Spin conditions in density-matrix bounds: CaAs, (5e, 7o)

The bond length is set to 2.87 Å. H is the Coulomb Hamiltonian of 5 electrons in the 7 natural orbitals of a CASSCF/cc-pVDZ solution, averaged equally over ⁴A₂ and ²A₂, with 24 inner orbitals (13 a₁, 1 a₂, 5 b₁, 5 b₂) kept full. This finite model is defined by its integrals in double precision, and its lower bounds say nothing about the continuum.

Orbitals (C2v labels; main atomic weights; outer means beyond the valence shells):
1 (a₁): σ on As; As 4p 61%, As 4s 35%
2 (a₁): σ on Ca; Ca 4s 74%, Ca 4p 19%
3 (b₁), 4 (b₂): As 4pπ
5 (a₁): outer As dσ
6 (b₁), 7 (b₂): outer As dπ

The determinant Φ with occupations |2111000⟩ and unpaired spins up lies at −2910.9316 hartree. E is H's lowest quartet eigenvalue, in millihartree (mEh) from there, and −E will be called the correlation energy. How much does each way of imposing the spin tighten the lower bound, and can the bounds order the quartet and the doublet of this H?

Energy bounds are rounded outwards (lower ones down, upper ones up). The gaps and percentages that follow come from the printed numbers, and are rounded up where marked ≤.

⟨H⟩ is linear in the one- and two-electron density matrices (the moments), so its minimum under conditions that every state obeys is a lower bound, here certified in interval arithmetic. The minimizing moments are called the optimum. With annihilators a, occupations n = a†a and their total N, ⟨B†B⟩ ≥ 0 for any linear combination B of monomials aa (D), a†a† (Q) or a†a (G). For aaa (T1) or a†aa (T2), the three-electron terms cancel in ⟨B†B + BB†⟩ ≥ 0. T2′ is ⟨B†B + CC†⟩ ≥ 0, where C is of type a†aa and B adds single annihilators to it.

Full CI (64 ⁴A₂ functions) gives a state Ψ with the leading weights |2111000⟩ 0.977, |0111200⟩ 0.0035, |0121010⟩ 0.0027, |0112001⟩ 0.0027, |0111020⟩ 0.0025, |0111002⟩ 0.0025 and occupations 1.964, 1.001, 0.999, 0.999, 0.014, 0.012, 0.012. Ψ proves E ≤ −25.853 and is numerically exact, so a lower bound's gap to that is its own slack. The lowest doublet (²A₂, led by |2111000⟩ 0.977, |0111200⟩ 0.0035) is at most −22.337 and the lowest sextet (⁶B₁, led by |1111001⟩ 0.987, |1101011⟩ 0.0066) is at most 431.9.

With only ⟨X(N − 5)⟩ = 0, for X = 1 or a†a, every spin is admitted. ⟨X(S_z − 3/2)⟩ = 0 admits every S ≥ 3/2. ⟨S²⟩ = 15/4 on spin-averaged moments admits mixtures, such as 5/8 doublet and 3/8 sextet (5/8×3/4 + 3/8×35/4 = 15/4). Those trial states give 5/8×(−22.337) + 3/8×431.9 ≈ 148.0, which is above E, so this mixture does no harm. One can also fix ⟨S²⟩ together with any S_z of the quartet. In the top component, S_z = 3/2, which is Ψ's and has 4 ↑ and 1 ↓ electrons, ⟨S₋S₊⟩ = 15/4 − 3/2×5/2 = 0, so ⟨XS₊⟩ = 0 as well.

Lower bounds on E, with gaps over the correlation energy (– was not run):
imposed | moments | DQG | DQG+T1 | DQG+T1+T2′ | seconds | ⟨S²⟩ at DQG
no spin | 209 | −32.08 (24%) | −30.14 (17%) | −26.068 (0.83%) | 0.2/0.2/1.1 | 3.53
S², averaged | 209 | −31.66 (22%) | −29.53 (14%) | −26.065 (0.82%) | 0.1/0.3/1.5 | 3.75
S_z = 3/2 alone | 503 | −26.178 (1.3%) | −25.949 (0.37%) | – | 0.5/1.1 | 3.75
S², S_z = 1/2 | 503 | −31.03 (20%) | −28.73 (11%) | – | 0.5/1.0 | 3.75
S², S_z = 3/2, S₊ | 503 | −26.170 (1.2%) | −25.947 (0.36%) | −25.854 (≤ 0.0039%) | 0.6/1.2/7.6 | 3.75

The top component closes 95% of the averaged DQG gap.

Even in the top component, the DQG optimum violates T1, for example on orbitals 1 [σ on As], 3 [As 4pπ], 5 [outer As dσ] and 6 [outer As dπ]. Take B₁ = a₆↑a₅↑a₃↓ and B₂ = a₆↑a₃↑a₁↓ (braces are anticommutators).
rounded mean of | Ψ | DQG
{B₁†, B₁} = n₃↓n₅↑n₆↑ + (1−n₃↓)(1−n₅↑)(1−n₆↑) = 1 − n₃↓ − n₅↑ − n₆↑ + n₃↓n₅↑ + n₃↓n₆↑ + n₅↑n₆↑ | 0.98437 | 0.98394
{B₂†, B₂} = n₁↓n₃↑n₆↑ + (1−n₁↓)(1−n₃↑)(1−n₆↑) | 0.00049 | 0.00037
{B₁†, B₂} = [n₆↑ + (1−n₆↑)]a†₃↓a†₅↑a₃↑a₁↓ = a†₃↓a†₅↑a₃↑a₁↓ | −0.02127 | −0.02525
In the last column the cross term's size exceeds the Cauchy–Schwarz limit √(0.98394×0.00037) = 0.01908. For B = B₁ + 28B₂, ⟨B†B + BB†⟩ = 0.98394 + 784×0.00037 − 56×0.02525 = −0.13998, against 0.17741 in Ψ. Alone, this 2×2 block gives E ≥ −26.151, closing 6.0% of the gap.

There too, the DQG optimum violates T2, for example on orbitals 1 [σ on As], 3 [As 4pπ], 5 [outer As dσ] and 6 [outer As dπ]. Take B₁ = a†₁↓a₆↑a₅↑, B₂ = a†₃↓a₆↑a₃↑ and B₃ = a†₆↓a₆↑a₃↑.
rounded mean of | Ψ | DQG
{B₁†, B₁} = (1−n₁↓)n₅↑n₆↑ + n₁↓(1−n₅↑)(1−n₆↑) = n₁↓ − n₁↓n₅↑ − n₁↓n₆↑ + n₅↑n₆↑ | 0.97742 | 0.97660
{B₂†, B₂} = n₃↑(1−n₃↓)n₆↑ + (1−n₃↑)n₃↓(1−n₆↑) | 0.00299 | 0.00285
{B₃†, B₃} = n₃↑n₆↑(1−n₆↓) + (1−n₃↑)(1−n₆↑)n₆↓ | 0.00278 | 0.00242
{B₁†, B₂} = −[n₆↑ + (1−n₆↑)]a†₃↓a†₅↑a₃↑a₁↓ = −a†₃↓a†₅↑a₃↑a₁↓ | 0.02127 | 0.02525
{B₁†, B₃} = [n₆↑ + (1−n₆↑)]a†₅↑a†₆↓a₃↑a₁↓ = a†₅↑a†₆↓a₃↑a₁↓ | 0.00470 | 0.00418
{B₂†, B₃} = −[n₃↑n₆↑ − (1−n₃↑)(1−n₆↑)]a†₆↓a₃↓ = (1 − n₃↑ − n₆↑)a†₆↓a₃↓ | −0.00253 | −0.00251
For B = B₁ − 22B₂ − 21B₃, the last column gives ⟨B†B + BB†⟩ = 0.97660 + 484×0.00285 + 441×0.00242 − 44×0.02525 − 42×0.00418 − 924×0.00251 = −0.18258, against 0.17956 in Ψ. Alone, this 3×3 block gives E ≥ −26.143, closing 8.5% of the gap.

With averaged moments, the DQG optimum violates T1, for example on orbitals 1 [σ on As], 3 [As 4pπ] and 6 [outer As dπ]. Take B₁ = a₆↑a₃↓a₁↑ and B₂ = a₆↑a₃↑a₁↓.
rounded mean of | averaged Ψ | DQG
{B₁†, B₁} = n₁↑n₃↓n₆↑ + (1−n₁↑)(1−n₃↓)(1−n₆↑) = 1 − n₁↑ − n₃↓ − n₆↑ + n₁↑n₃↓ + n₁↑n₆↑ + n₃↓n₆↑ | 0.0064 | 0.0056
{B₂†, B₂} = n₁↓n₃↑n₆↑ + (1−n₁↓)(1−n₃↑)(1−n₆↑) | 0.0065 | 0.0014
{B₁†, B₂} = [n₆↑ + (1−n₆↑)]a†₁↑a†₃↓a₃↑a₁↓ = a†₁↑a†₃↓a₃↑a₁↓ | −0.0002 | 0.0058
In the last column the cross term's size exceeds the Cauchy–Schwarz limit √(0.0056×0.0014) = 0.0028. For B = B₁ − B₂, ⟨B†B + BB†⟩ = 0.0056 + 0.0014 − 2×0.0058 = −0.0046, against 0.0133 in the averaged Ψ.

The doublet is bounded with averaged moments and ⟨S²⟩ = 3/4. With the top component's bounds and the two trial energies, that encloses its height above the quartet.
conditions | doublet ≥ | at least | at most
DQG | −29.09 | −29.09 − (−25.853) = −3.237 | −22.337 − (−26.170) = 3.833
DQG+T1 | −27.26 | −27.26 − (−25.853) = −1.407 | −22.337 − (−25.947) = 3.610
DQG+T1+T2′ | −22.589 | −22.589 − (−25.853) = 3.264 | −22.337 − (−25.854) = 3.517
DQG+T1+T2′ proves that the quartet is the lower of the two in these orbitals, and the last rung pins the splitting to a width of 0.253, or 7.2% of the trial energies' difference.